Bounds on LiHe₂H⁶⁺ (line with spacings R, 2R/3 and R, R = 1.25 bohr) carried over from other molecules

Two electrons move in the continuum around fixed nuclei: Li, He(1), H and He(2) lie on a line in that order, with spacings R, 2R/3 and R, where R = 1.25. In atomic units Ĥ = h₁ + h₂ + 1/r₁₂, with h = −∇²/2 − 3/r_Li − 2/r_He(1) − 1/r_H − 2/r_He(2). Energies omit the nuclear repulsion, 2/0.8333 + 2/1.25 + 6/1.25 + 3/2.0833 + 4/2.0833 + 6/3.3333 ≈ 13.960. The point group is C∞v, of whose rotations about the z axis only multiples of 45° are used to sort the states. How well do certified results for other charges and sizes bound the energy E of its lowest singlet and triplet, with no new integral?

Bounds are rounded outwards (lower ones down, upper ones up), with L/κ and its weighted sum rounded down and the cost of missing charge up. Percentages come from the printed numbers.

Let another molecule have the certified lower bound L, and fit on some of these centres when enlarged κ times. Scaling gives κT − ΣZ/r + 1/r₁₂ ≥ L/κ with its charges Z, where T is the kinetic energy. From a library of solved molecules of comparable charge and size, a linear program picks some, with weights w that use no more repulsion than Ĥ has (Σw ≤ 1), and leave a share t = 1 − Σwκ ≥ 0 of T. If charges totalling z are missing once w is rounded down, they and tT are bounded like a hydrogenic atom, which costs z²/t for singlets and 5z²/(8t) for triplets. Then E is at least Σ wL/κ less that cost. Each row names a molecule, its charges and the centres that it is put on, and κ is the first two centres' distance here over that in the molecule (rounded up if irrational).

singlets of diatomics | L | κ | Z at Li | Z at He(1) | Z at H | Z at He(2) | L/κ | w
Li₂⁴⁺ (3, 3) on Li, He(1) | −11.539 | 1.25/2 = 0.625 | 3 | 3 | 0 | 0 | −18.463 | 0.333
Li₂⁴⁺ (3, 3) on Li, H | −10.670 | 2.083333/3 ≈ 25/36 | 3 | 0 | 3 | 0 | −15.365 | 0.253
B₂⁸⁺ (5, 5) on Li, H | −29.508 | 2.083333/2 ≈ 25/24 | 5 | 0 | 5 | 0 | −28.328 | 0.04
B₂⁸⁺ (5, 5) on Li, He(2) | −29.508 | 3.333333/2 ≈ 5/3 | 5 | 0 | 0 | 5 | −17.705 | 0.2
C₂¹⁰⁺ (6, 6) on Li, H | −43.354 | 2.083333/1.5 ≈ 25/18 | 6 | 0 | 6 | 0 | −31.215 | 0.006
C₂¹⁰⁺ (6, 6) on He(1), He(2) | −43.354 | 2.083333/1.5 ≈ 25/18 | 0 | 6 | 0 | 6 | −31.215 | 0.166
weighted sum |  | 4789/4800 | 2.994 | 1.995 | 0.995 | 1.996 | −20.0787 | 0.998

With z = 0.006 + 0.005 + 0.005 + 0.004 and t = 11/4800, E ≥ −20.0787 − 0.1746 = −20.2533.

singlets of up to three centres | L | κ | Z at Li | Z at He(1) | Z at H | Z at He(2) | L/κ | w
BeLiH⁶⁺ (1, 3, 4) on H, He(1), Li | −18.622 | 0.833333/1 ≈ 5/6 | 4 | 3 | 1 | 0 | −22.347 | 1/3
Li₂He⁶⁺ (2, 3, 3) on H, He(1), Li | −15.638 | 0.833333/1 ≈ 5/6 | 3 | 3 | 2 | 0 | −18.766 | 1/9
Li₂He⁶⁺ (3, 2, 3) on He(1), H, He(2) | −14.731 | 0.833333/1 ≈ 5/6 | 0 | 3 | 2 | 3 | −17.678 | 2/9
Be₂⁶⁺ (4, 4) on Li, He(2) | −18.805 | 3.333333/2.5 ≈ 4/3 | 4 | 0 | 0 | 4 | −14.104 | 1/3
weighted sum |  | 1 | 3 | 2 | 1 | 2 | −18.1639 | 1

No charge is missing, so E ≥ −18.1639.

singlets of up to four centres | L | κ | Z at Li | Z at He(1) | Z at H | Z at He(2) | L/κ | w
LiHeH⁴⁺ (1, 2, 3) on H, He(1), Li | −10.180 | 0.833333/1.25 ≈ 2/3 | 3 | 2 | 1 | 0 | −15.270 | 3/11
LiHeH₂⁵⁺ (3, 1, 1, 2) on Li, He(1), H, He(2) | −11.199 | 1.25/1.25 = 1 | 3 | 1 | 1 | 2 | −11.199 | 2/11
Li₂H₂⁶⁺ (3, 1, 1, 3) on Li, He(1), H, He(2) | −13.142 | 1.25/1.25 = 1 | 3 | 1 | 1 | 3 | −13.142 | 2/11
Li₃H⁸⁺ (3, 3, 1, 3) on Li, He(1), H, He(2) | −20.256 | 1.25/1 = 1.25 | 3 | 3 | 1 | 3 | −16.205 | 4/11
weighted sum |  | 1 | 3 | 2 | 1 | 2 | −14.4830 | 1

No charge is missing, so E ≥ −14.4830. From above, the library's best singlet trial function for this shape, that of LiHeH₂⁵⁺ (3, 2, 1, 1) on Li, He(1), H, He(2), with κ = 1, has T ≤ 6.533, 1/r₁₂ ≤ 1.190 and Σ1/r ≥ 4.393 at Li, 2.547 at He(1), 1.378 at H and 0.717 at He(2), so E ≤ 6.533 + (1.190 − 3·4.393 − 2·2.547 − 1.378 − 2·0.717) ≤ −13.362.

triplets of diatomics | L | κ | Z at Li | Z at He(1) | Z at H | Z at He(2) | L/κ | w
Li₂⁴⁺ (3, 3) on Li, He(1) | −11.508 | 1.25/2 = 0.625 | 3 | 3 | 0 | 0 | −18.413 | 0.271
Li₂⁴⁺ (3, 3) on He(1), He(2) | −10.670 | 2.083333/3 ≈ 25/36 | 0 | 3 | 0 | 3 | −15.365 | 0.06
BeLi⁵⁺ (4, 3) on Li, H | −14.909 | 2.083333/2.5 ≈ 5/6 | 4 | 0 | 3 | 0 | −17.891 | 0.333
B₂⁸⁺ (5, 5) on Li, He(1) | −34.001 | 1.25/1 = 1.25 | 5 | 5 | 0 | 0 | −27.201 | 0.003
B₂⁸⁺ (5, 5) on Li, He(2) | −29.508 | 3.333333/2 ≈ 5/3 | 5 | 0 | 0 | 5 | −17.705 | 0.166
C₂¹⁰⁺ (6, 6) on He(1), He(2) | −43.352 | 2.083333/1.5 ≈ 25/18 | 0 | 6 | 0 | 6 | −31.214 | 0.164
weighted sum |  | 14353/14400 | 2.99 | 1.992 | 0.999 | 1.994 | −20.0093 | 0.997

With z = 0.01 + 0.008 + 0.001 + 0.006 and t = 47/14400, E ≥ −20.0093 − 0.1197 = −20.1290.

triplets of up to three centres | L | κ | Z at Li | Z at He(1) | Z at H | Z at He(2) | L/κ | w
BeLiH⁶⁺ (1, 3, 4) on H, He(1), Li | −17.886 | 0.833333/1 ≈ 5/6 | 4 | 3 | 1 | 0 | −21.464 | 1/6
Li₂He⁶⁺ (2, 3, 3) on H, He(1), Li | −15.203 | 0.833333/1 ≈ 5/6 | 3 | 3 | 2 | 0 | −18.244 | 1/3
BeLiH⁶⁺ (3, 1, 4) on He(1), H, He(2) | −16.636 | 0.833333/1 ≈ 5/6 | 0 | 3 | 1 | 4 | −19.964 | 1/6
Be₂⁶⁺ (4, 4) on Li, He(2) | −18.805 | 3.333333/2.5 ≈ 4/3 | 4 | 0 | 0 | 4 | −14.104 | 1/3
weighted sum |  | 1 | 3 | 2 | 1 | 2 | −17.6874 | 1

No charge is missing, so E ≥ −17.6874.

triplets of up to four centres | L | κ | Z at Li | Z at He(1) | Z at H | Z at He(2) | L/κ | w
LiH₃⁴⁺ (3, 1, 1, 1) on Li, He(1), H, He(2) | −8.757 | 1.25/1.5 = 5/6 | 3 | 1 | 1 | 1 | −10.509 | 1/6
Li₃H⁸⁺ (3, 3, 1, 3) on Li, He(1), H, He(2) | −19.060 | 1.25/1 = 1.25 | 3 | 3 | 1 | 3 | −15.248 | 4/9
Li₃He⁹⁺ (3, 3, 2, 3) on Li, He(1), H, He(2) | −21.789 | 1.25/1 = 1.25 | 3 | 3 | 2 | 3 | −17.432 | 1/9
BH₃⁶⁺ (5, 1, 1, 1) on Li, He(1), H, He(2) | −18.828 | 1.25/1.25 = 1 | 5 | 1 | 1 | 1 | −18.828 | 1/6
weighted sum |  | 1 | 3 | 2 | 1 | 2 | −13.6033 | 8/9

No charge is missing, so E ≥ −13.6033. From above, the library's best triplet trial function for this shape, that of LiHeH₂⁵⁺ (3, 2, 1, 1) on Li, He(1), H, He(2), with κ = 1, has T ≤ 7.354, 1/r₁₂ ≤ 0.706 and Σ1/r ≥ 3.773 at Li, 2.986 at He(1), 1.841 at H and 0.836 at He(2), so E ≤ 7.354 + (0.706 − 3·3.773 − 2·2.986 − 1.841 − 2·0.836) ≤ −12.744.

Solving this system directly shows the losses. In brackets is each bound's distance from the direct upper bound, relative to the ionization energy (the ion's ground energy, from a separate trial function, less this level's upper bound: −7.362 + 13.379 = 6.017 for ¹Σ⁺, −7.362 + 12.777 = 5.415 for ³Σ⁺):

spin | direct enclosure | direct, without electron repulsion | carried lower bounds | carried upper bound
singlet | [−13.380019, −13.379781] | −14.732 (22%) | −20.2533 (114%), −18.1639 (80%), −14.4830 (18%) | −13.362 (0.30%)
triplet | [−12.777819, −12.777534] | −13.478 (13%) | −20.1290 (136%), −17.6874 (91%), −13.6033 (15%) | −12.744 (0.62%)